The quadrupole moment Θ_zz of BeO⁺ from density matrices under an energy cap

BeO⁺ has a bond of 1.42 Å, with z pointing from Be to O. Ĥ is the Coulomb Hamiltonian of 7 electrons (4 more are frozen) in 8 orbitals: 3σ² 4σ² 1π³ of Hartree–Fock (ROHF) in cc-pVTZ, and the 4 virtual combinations closest to the ANO-RCC-MB space. Its rounded integrals define a finite-basis problem, not the continuum one. Energies are in mEh, with totals counted from E(ROHF) = −89.158 Eh. The spin-averaged Fock levels are 3σ −1517 (83% on O), 4σ −836 (95% on O), 1π −773/−501, 5σ −311 (99% on Be), 2π −124/−122 and 6σ 166 (79% on Be). Percentages are uncertified weights of orbitals on atoms and, below, of vectors in excitations i → a of the ROHF determinant (only the largest are listed).

ψ is the lowest of 588 ²B₂ states (in C₂v), and A is the quadrupole moment Θ_zz, ½Σq(3z² − r²) over all charges q, about the centre of nuclear charge (in ea₀²). Operators are projected on these states. Enclose ⟨A⟩ in ψ by semidefinite programs over the 352 elements of the spin-averaged one- and two-electron density matrices, given the electron number N, the spin S and an upper bound U on the energy. Only the mean of S² is imposed, which is weaker than working in the state of largest S_z. Bounds are rounded outwards. Widths are taken from the printed bounds; other table entries, intermediate steps and diagnostics use unrounded values.

The one-electron matrix of A has the rounded eigenvalues −11.32, −2.36, −1.87, −1.86, −0.23, −0.19, −0.02, 0.77, and the nuclei and frozen electrons add 11.18. Filling the unrounded ones from either end with 4 up spins and 3 down spins gives A₋ = −21.8 ≤ A ≤ A₊ = 12.1. Shell by shell, ROHF gives 11.182 (nuclei and frozen electrons) − 2×0.480 (3σ) − 2×1.714 (4σ) − 3×0.221 (1π) ≈ 6.13. Every state has ⟨O†O⟩ ≥ 0 for O ~ aa (D), a†a† (Q) and a†a (G), and ⟨O†O + OO†⟩ ≥ 0 for aaa (T1) and a†aa (T2). For O ~ a†a that keep its spin and spatial symmetry, the eigenstate ψ also obeys 8 Brillouin equations ⟨[Ĥ, O]⟩ = 0 (B) and, being the lowest, stability, ⟨[O†, [Ĥ, O]]⟩ ≥ 0 (St). So ⟨A⟩ lies between the extremes of A over all density matrices that pass these tests and have ⟨Ĥ⟩ ≤ U; no gap is needed. With U = −29.82, from full CI, verified dual solutions give these intervals, whose widths are in units of 0.0494, the distance from ROHF's 6.1310 to the uncertified true 6.0816:
conditions | largest block | seconds | energy ≥ | ⟨A⟩ | width
D and occupations ≤ 2 | 16 | 0.45 | −1779 | [−18.2, 11.6] | 600
DQ | 16 | 0.59 | −165 | [−4.9, 8.5] | 270
DQG | 24 | 1.0 | −39.2 | [5.2, 6.5] | 26
DQG + B | 24 | 0.86 | −39.2 | [5.3, 6.5] | 24
DQG + T1 + T2 | 160 | 25 | −32.7 | [5.74, 6.26] | 11
DQG + T1 + T2 + B | 160 | 24 | −32.7 | [5.81, 6.21] | 8.1

B removes 7.7% of the DQG width. It cannot raise the energy bound, since the relaxed set is closed under orbital rotations. T1 and T2 take the distance from that bound to U from 9.38 to 2.88, for which a square-root law predicts a width of 1.3×√(2.88/9.38) ≈ 0.72; it is 0.52. Keeping occupations between 0 and 2, DQG + B gives [1.6, 6.7] without D, [1.7, 7.5] without Q and [−3.9, 8.0] without G.

On states of this N and S, with the squares O†O sorted by O's spin, the DQG certificates read, with rounded multipliers, A − 5.2 ⪰ 0.0680(U − Ĥ) + squares, whose mean in ψ includes 41% from singlet G, 23% from triplet G and 17% from singlet Q; and 6.5 − A ⪰ 0.0309(U − Ĥ) + squares, whose mean in ψ includes 35% from singlet G, 25% from triplet G and 22% from singlet Q. DQG's extreme one-electron density matrices (uncertified) differ most in:
element | of A | at the minimum | in ψ | at the maximum
1π (one orbital) | −0.2 | 1.582 | 1.972 | 1.788
4σ | −1.71 | 1.951 | 1.986 | 1.810
4σ–5σ | 0.09 | −0.162 | −0.045 | −0.024
4σ–6σ | 0.71 | −0.059 | −0.004 | 0.065
The minimum has |⟨[Ĥ, O]⟩| = 63 for the rotation of 4σ into 6σ, and a violated doublet T2 condition, led by a†(1π) a(2π) a(4σ). The maximum has |⟨[Ĥ, O]⟩| = 90 for the rotation of 4σ into 6σ, and a violated doublet T2 condition, led by a†(4σ) a(6σ) a(3σ).

Looser caps give these intervals, beside the extremes over genuine states under the same cap:
cap U | all ²B₂ states (uncertified) | DQG | DQG + B | DQG + B + St
none | – | [−21.8, 12.1] | [−20.1, 8.8] | [−13.4, 8.2]
0 (ROHF) | [4.4, 6.6] | [3.3, 7.4] | [3.5, 7.3] | [3.5, 7.3]
−27.9 (CISD) | [5.86, 6.22] | [5.1, 6.6] | [5.2, 6.5] | [5.2, 6.5]
−29.82 (full CI) | [6.072, 6.091] | [5.2, 6.5] | [5.3, 6.5] | [5.3, 6.5]

With no cap, B and St leave 64% of DQG's interval, and B alone 85%. Every interval contains the ROHF value, 6.131, so the direction of the correlation shift is not decided. ⟨A⟩ is positive, as DQG is the first to prove.